Error bounds on the quadrupole moment Θ_xx of isocyanuric acid

Isocyanuric acid, C₃H₃N₃O₃, is the planar ring NH–C(O)–NH–C(O)–NH–C(O), numbered 1 to 6 in that order, with O7 on C2, O8 on C4 and O9 on C6. The ring atoms lie on a circle in the yz plane, with z pointing from its centre to N1 and numbers increasing from +z towards +y, and outside bonds are radial. Its bonds, and their symmetric copies, are N1–C2 = 1.39, C2–O7 = 1.21 and N–H = 1.01 Å. Ĥ is the Coulomb Hamiltonian of 12 π electrons (54 more are frozen) in 9 orbitals: π₁² π₂² π₃² π₄² π₅² π₆² of Hartree–Fock (RHF) in cc-pVDZ, and the 3 virtual π combinations closest to the STO-3G space. Its rounded integrals define a finite-basis problem, not the continuum one. Energies are in mEh, with totals counted from E(RHF) = −503.417 Eh. The Fock levels are π₁ −710, π₂ −612, π₃ −612, π₄ −463, π₅ −463, π₆ −445, π₇ 215, π₈ 215 and π₉ 343. Percentages are uncertified weights of vectors in excitations i → a of the RHF determinant (only the largest are listed).

ψ is the lowest of 1292 ¹A₁ states (in C₂v), and A is the quadrupole moment Θ_xx, ½Σq(3x² − r²) over all charges q, about the centre of nuclear charge (in ea₀²). Operators are projected on these states. Atomic orbitals are the valence STO-3G functions, projected on the active orbitals and Löwdin-orthogonalized. Enclose ⟨A⟩ in ψ from the means E, a and standard deviations σ, Δ of Ĥ, A in trial states φ: configuration interaction truncated by excitation rank. A sharp floor under the second level may be used. Bounds are rounded outwards. Widths are taken from the printed bounds; other table entries, intermediate steps and diagnostics use unrounded values.

As an exception, ratios quoted in the text come from the printed numbers. Bounds on sin θ and the margin after ± are rounded up, and the worst-case cos θ down.

The one-electron matrix of A has the rounded eigenvalues 1.59, 2.18 (×2), 2.88 (×2), 3.13, 11.12, 11.22 (×2), and the nuclei and frozen electrons add −60.21. Filling the unrounded ones from either end with 6 pairs gives A₋ = −30.5 ≤ A ≤ A₊ = 24.7. Shell by shell, RHF gives −60.210 (nuclei and frozen electrons) + 2×3.119 (π₁) + 2×5.325 (π₂) + 2×5.325 (π₃) + 2×5.704 (π₄) + 2×5.704 (π₅) + 2×8.329 (π₆) ≈ 6.80. The determinant's Δ² = 2×2.93² (π₂ → π₇) + 2×2.93² (π₃ → π₈) + 2×2.60² (π₆ → π₉) + 2×2.59² (π₄ → π₇) + 2×2.59² (π₅ → π₈) + 2×1.76² (π₁ → π₉) ≈ 8.99², and its σ² = 256² is 5.6% π₄ π₆ → π₇ π₉, 5.6% π₅ π₆ → π₈ π₉ and 5.6% π₁ π₂ → π₇ π₉. The second ¹A₁ level (53% π₆ → π₈), rounded down, is β = 343. A verified Cholesky factorization of Ĥ − β plus a rank-one term proves that only ψ lies below it (this step needs the whole matrix, and is not timed below).

Write ψ = φ cos θ + χ sin θ, with χ ⊥ φ. Any admixture of levels above β adds to the spread of φ's energy, so (Temple, Eckart) tan θ ≤ σ/(β − E), which for CISD is 69.28/(343 + 59.5): at worst, sin θ = 0.1697 and cos θ = 0.9854. If B ⪰ 0 has mean b in φ, Cauchy–Schwarz gives ⟨B⟩ ≥ ⟨ψ|B|φ⟩²/b ≥ (b cos θ − Δ sin θ)²/b for a positive bracket (Weinhold). Here a = 5.55 and Δ = 7.996. For B = A + 30.5 the bracket is 36.05×0.9854 − 7.996×0.1697 = 34.17, so ⟨A⟩ ≥ −30.5 + 34.17²/36.05 ≈ 1.8. For B = 24.7 − A the bracket is 19.15×0.9854 − 7.996×0.1697 = 17.51, so ⟨A⟩ ≤ 24.7 − 17.51²/19.15 ≈ 8.7. Without Δ, the bound a ± (A₊ − A₋) sin θ = 5.55 ± 9.37 is 2.7 times as wide.

The same steps for each trial state, with the milliseconds taken to find it, give:
φ | dimension | ms | E | σ | a | Δ | sin θ ≤ | lower | upper
RHF | 1 | <0.1 | 0.0 | 256 | 6.80 | 8.99 | 0.598 | −14.4 | 20.3
CISD | 102 | 0.5 | −59.5 | 69.3 | 5.55 | 8.00 | 0.170 | 1.8 | 8.7
CISDT | 394 | 5 | −59.8 | 65.7 | 5.53 | 7.99 | 0.161 | 2.1 | 8.5
CISDTQ | 879 | 49 | −61.8 | 8.66 | 5.43 | 7.94 | 0.0214 | 5.07 | 5.78
CISDTQ5 | 1197 | 130 | −61.8 | 7.19 | 5.43 | 7.94 | 0.0178 | 5.13 | 5.72

The RHF value, 6.801, is first excluded by CISDTQ, and CISDTQ5 proves that correlation in this space lowers ⟨A⟩ by 1.08 to 1.68 ea₀². ⟨A⟩ is positive, as CISD is the first to prove. The width at CISDTQ5 is 43% of 1.37, the distance from RHF's 6.80 to the uncertified true 5.43.

Diagonalization (uncertified) gives E₀ = −61.85 and ⟨A⟩ = 5.427, and locates the slack. For some of the trial states, the table compares the bound on sin θ that an exact E₀ would allow with the true value, and then shows what the error χ is made of and how much it changes ⟨A⟩:
φ | E − E₀ | Eckart's √((E − E₀)/(β − E₀)) | true sin θ | χ | unsigned cosine of χ and (A − a)φ | linear term, sin 2θ ⟨χ, Aφ⟩ | ⟨A⟩ − a
CISD | 2.4 | 0.077 | 0.037 | 69% quadruples | 0.20 | −0.12 | −0.13
CISDT | 2.0 | 0.071 | 0.033 | 90% quadruples | 0.18 | −0.092 | −0.10
CISDTQ | 0.023 | 0.0077 | 0.0028 | 59% 6-fold excitations | 0.032 | −0.0014 | −0.0015
CISDTQ5 | 0.015 | 0.0062 | 0.0022 | 97% 6-fold excitations | 0.037 | −0.0013 | −0.0013

At CISDT, the bound on sin θ is 4.9 times the truth: it allows for an error only 405 above E₀, while the root-mean-square excitation is 2010. For CISDT, (A − a)φ is 92% singles and χ mainly quadruples, and taking the two as parallel overstates the linear term 5.6-fold.

With CISDTQ5's sin θ ≤ 0.0178, other observables are bounded too:
observable | range | RHF | a | Δ | lower | upper
C2–N3 π bond order, ½(u†v + v†u) summed over spin, for their atomic p_x orbitals u and v, averaged over its C₂v images | [−1, 1] | 0.403 | 0.391 | 0.338 | 0.378 | 0.404
C6–O8 spin correlation, the scalar product of the π spins on the two atoms, averaged over its C₂v images | [−0.5, 0.25] | −0.002 | −0.001 | 0.164 | −0.008 | 0.005